From density inequalities to an energy bound: Hg²²⁺

The mercury ion Hg²²⁺ has 58 electrons and a fixed nucleus, with H = Σᵢ(−½∇ᵢ² − 80/rᵢ) + W (continuum, nonrelativistic, atomic units), where W sums 1/rᵢⱼ over 1653 pairs. A state with density ρ has kinetic energy T ≥ K∫ρ^(5/3) with K = 2.235 (Lieb–Thirring, with Frank, Hundertmark, Jex and Nam's constant), and ⟨W⟩ ≥ D(ρ) − C∫ρ^(4/3) with C = 1.68 (Lieb–Oxford), where D is the Hartree energy. Use them to bound Hg²²⁺'s lowest energy E.

Bounds are rounded outwards (lower ones down, upper ones up). Gaps and percentages come from the printed numbers.

The Hartree–Fock determinant [Kr] 4d¹⁰ 4f¹² ³H gives E ≤ −18216. It has T = 18217 against K∫ρ^(5/3) = 13508, and a repulsion 325 below its Hartree energy against the allowance C∫ρ^(4/3) = 709 (ρ spherically averaged). So Lieb–Thirring gives away 4709, or 26% of T, and Lieb–Oxford 384.

Without W, Lieb–Thirring gives E ≥ −1.471 × 80² × 58^(1/3) ≥ −36442, where the exact shells give −80²(2/2 + 8/8 + 18/18 + 30/32) ≥ −25200. To keep W, use D(ρ) ≥ ∫Vρ − D(σ), which drops D(ρ − σ) ≥ 0. Here σ is a sum of Gaussians of charges q and radii a, with the potential V = Σq erf(r/a)/r. Then E ≥ 58μ − D(σ) + ∫min[Kρ^(5/3) − Cρ^(4/3) − (80/r − V + μ)ρ], minimized over ρ at each point. With (q, a) = (0.99, 0.0067), (5.6, 0.032), (18.5, 0.1), (33, 0.29) and μ = −30, E ≥ −27957. That is still 2757 below the bare shells.

Instead, apply Lieb–Thirring only to a share ε of T, just to tame the concave term, and keep the rest exact. As f(ρ) = εKρ^(5/3) − Cρ^(4/3) ≥ −C²ρ/(4εK), that costs about εT + 58C²/(4εK) = 18217ε + 18.3/ε, which suggests ε ≈ 0.032. The full bound is best at ε = 0.031, which leaves 58 electrons in h = −0.4845∇² − 80/r + V − C²/(0.124K), a shift of about 10.2. Then (q, a) = (1.3, 0.011), (5.2, 0.043), (16.1, 0.12), (35.5, 0.36) gives D(σ) ≤ 6098.06 (the unrounded sum of self-energies near 61.3, 251, 862, 1397 and cross terms near 172, 196, 145, 741, 575, 1700) and, per electron, the lower bounds 1s² −2846.43, 2s² −497.70, 2p⁶ −478.95, 3s² −138.95, 3p⁶ −130.25, 3d¹⁰ −114.12, 4s² −51.94, 4p⁶ −48.23, 4d¹⁰ −41.45, 4f¹² −32.44, so E ≥ −12959.60 − 6098.06 ≥ −19058.

A better line under f is a tangent to its convex envelope g, taken at the local value of σ: f(ρ) ≥ g(σ) + g′(σ)(ρ − σ). For ε = 0.044, g = f above ρ = (C/(2εK))³ = 623, where the determinant has about 15 electrons. Now h = −0.478∇² − 80/r + V + g′(σ), with (q, a) = (0.17, 0.0056), (1.2, 0.013), (5.3, 0.045), (15.5, 0.12), (35.6, 0.35). The tables give its terms at a few radii (adding V's parts as rounded), and then its filled levels beside the unscreened ones.

r | σ | V | g′(σ)
0.01 | 73100 | 17 + 87 + 131 + 145 + 115 = 495 | 193
0.02 | 19500 | 8 + 58 + 125 + 144 + 115 = 450 | 58.4
0.05 | 4540 | 3 + 24 + 94 + 138 + 114 = 373 | 7.85
0.1 | 1020 | 2 + 12 + 53 + 118 + 112 = 297 | −5.94
0.2 | 208 | 0.8 + 6.0 + 26.5 + 76.1 + 103.4 = 212.8 | −7.18
0.5 | 19.4 | 0.3 + 2.4 + 10.6 + 31.0 + 68.1 = 112.4 | −7.18
1 | 0.0425 | 0.2 + 1.2 + 5.3 + 15.5 + 35.6 = 57.8 | −7.18

subshell | electrons | −80²/(1.912n²) | determinant's orbital energy | level ≥
1s | 2 | −3347 | −2800 | −2755.12
2s | 2 | −837 | −492 | −487.75
2p | 6 | −837 | −473 | −471.66
3s | 2 | −372 | −134 | −135.50
3p | 6 | −372 | −125 | −127.70
3d | 10 | −372 | −109 | −112.95
4s | 2 | −209 | −45.5 | −49.24
4p | 6 | −209 | −41.6 | −45.75
4d | 10 | −209 | −34.5 | −39.21
4f | 12 | −209 | −25.0 | −30.19

With D(σ) ≤ 6095.67 (the unrounded sum of self-energies near 2.06, 44.2, 249, 799, 1445 and cross terms near 16.3, 22.4, 24.8, 19.5, 153, 174, 138, 723, 603, 1683) and ∫[σg′(σ) − g(σ)] ≤ 206.16, E ≥ −12609.76 − 6095.67 − 206.16 ≥ −18912. Other shares, with σ refitted, give:

ε | constant shift: E ≥ | tangent: E ≥ | gain
0.01 | −19907 | −19905 | 2
0.02 | −19176 | −19140 | 36
0.09 | −19868 | −19064 | 804
0.2 | −22460 | −19636 | 2824

Evaluating each step in the determinant splits the gap (uncertified):

step | constant, ε = 0.031 | tangent, ε = 0.044
Lieb–Oxford | 384 | 384
Lieb–Thirring on εT | 146 | 207
replacing f by a line | 300 | 96
D(ρ − σ) | 1 | 1
the rest (orbital relaxation, mesh and rounding) | 11 | 8

The pointwise, constant and tangent bounds miss the determinant by 53%, 4.6% and 3.8% of its energy. In the last, Lieb–Oxford causes 55% of the gap. The bound −18912 closes 90% of the bare shells' gap. Onsager's smearing, which needs no share of T, gives the best bound, E ≥ −18527. The pointwise, constant and tangent bounds took 0.4, 1 and 6 seconds, but the constant one started from the σ of Onsager's bound, which took 3.